A Delsarte–Yudin test of the axes through an eigenspace embedding of the point graph of a generalized quadrangle of order (4, 2) as a ground state of 1/r⁶ on ℝP¹⁹

N = 45 undirected axes in ℝ²⁰ act as classical particles. Two at an angle θ have the distance r = sin θ. The energy E sums 1/r⁶ over all 990 pairs, and E₀ is its minimum. The candidate is the axes through the vertices of the point graph of a generalized quadrangle of order (4, 2), which is distance-regular with intersection array {12, 8; 1, 3}, projected on the eigenspace 3 of its adjacency matrix and normalized.

Bounds are rounded outwards (lower ones down, upper ones up). Unlike other decimals, differences from a bound (also as percentages) use its printed value.

A vertex has 12, 32 others at graph distances 1, 2. The eigenvalue equation for the inner products t_i at distance i reads 12t₁ = 3, 1 + 3t₁ + 8t₂ = 3t₁, so they are 1/4, −1/8. Their squares sum to 9/4 over all vertices, which confirms the dimension 45/(9/4) = 20. For axes these inner products are squared.

With t = cos²θ, a pair has f(t) = 1/(1 − t)³. The zonal polynomials of ℝP¹⁹ are P₁ = (20t − 1)/19, P₂ = (176t² − 44t + 1)/133, P₃ = (5824t³ − 3120t² + 360t − 5)/3059, … Decimals are calculated from unrounded values, and then rounded.
t | partners n | f | P₁ | P₂ | P₃
1/64 | 32 | 262144/250047 | −11/304 | 13/4864 | −67/1789952
1/16 | 12 | 4096/3375 | 1/76 | −17/2128 | 431/195776
So E/N = ½ Σ n f = 24.05584. The candidate's structure factors S_k = 1 + Σ n P_k are S₁ = 0, S₂ = 1053/1064, S₃ = 401427/391552, so it's a 1-design. Any configuration's S_k are sums of squares, and for h = Σ c_k P_k,
2E/N = 45c₀ − h(1) + Σ n (f − h) + Σ_(k≥1) c_k S_k.
A bound needs h ≤ f and c₁, c₂, … ≥ 0.

Interpolating f at its own 1/64, 1/64, 1/16, 1/16 gives Newton coefficients 262144/250047, 3.1950595, 7.0461713, 12.732525, and h = 1.2081136 + 5.1149697 P₁ + 9.577128 P₂ + 6.6876364 P₃. It proves E₀/N ≥ 15.888, and misses the candidate by (c₂S₂ + c₃S₃)/2 ≈ 8.17.

With S₁ = 0 the 44 partners have the mean t = 5/176, so Jensen's inequality suggests a tangent nearby. At t = 1/35, f = 42875/39304 and f′ = 3.3688197, so the tangent is h = 1.1630449 + 3.2003787 P₁. The slack f − h = (1225/1336336)(t − 1/35)²(7211 − 9730t + 3675t²)/(1 − t)³ is nonnegative on [0, 1). Hence E₀/N ≥ (45c₀ − h(1))/2 ≈ (45 × 1.1630449 − 42875/9826)/2, and
23.9867 ≤ E₀/N ≤ 24.0559.

These bounds differ by 0.0692, which is 2.6% of the 2.70 saved over random positions. Of the slack, 26.4% comes from t = 1/64 and 73.6% from t = 1/16. The candidate is not a ground state: numerical descent reaches a verified E/N ≤ 24.0003, which is below the candidate's E/N by 0.0555, or 80% of the gap. So 23.9867 ≤ E₀/N ≤ 24.0003.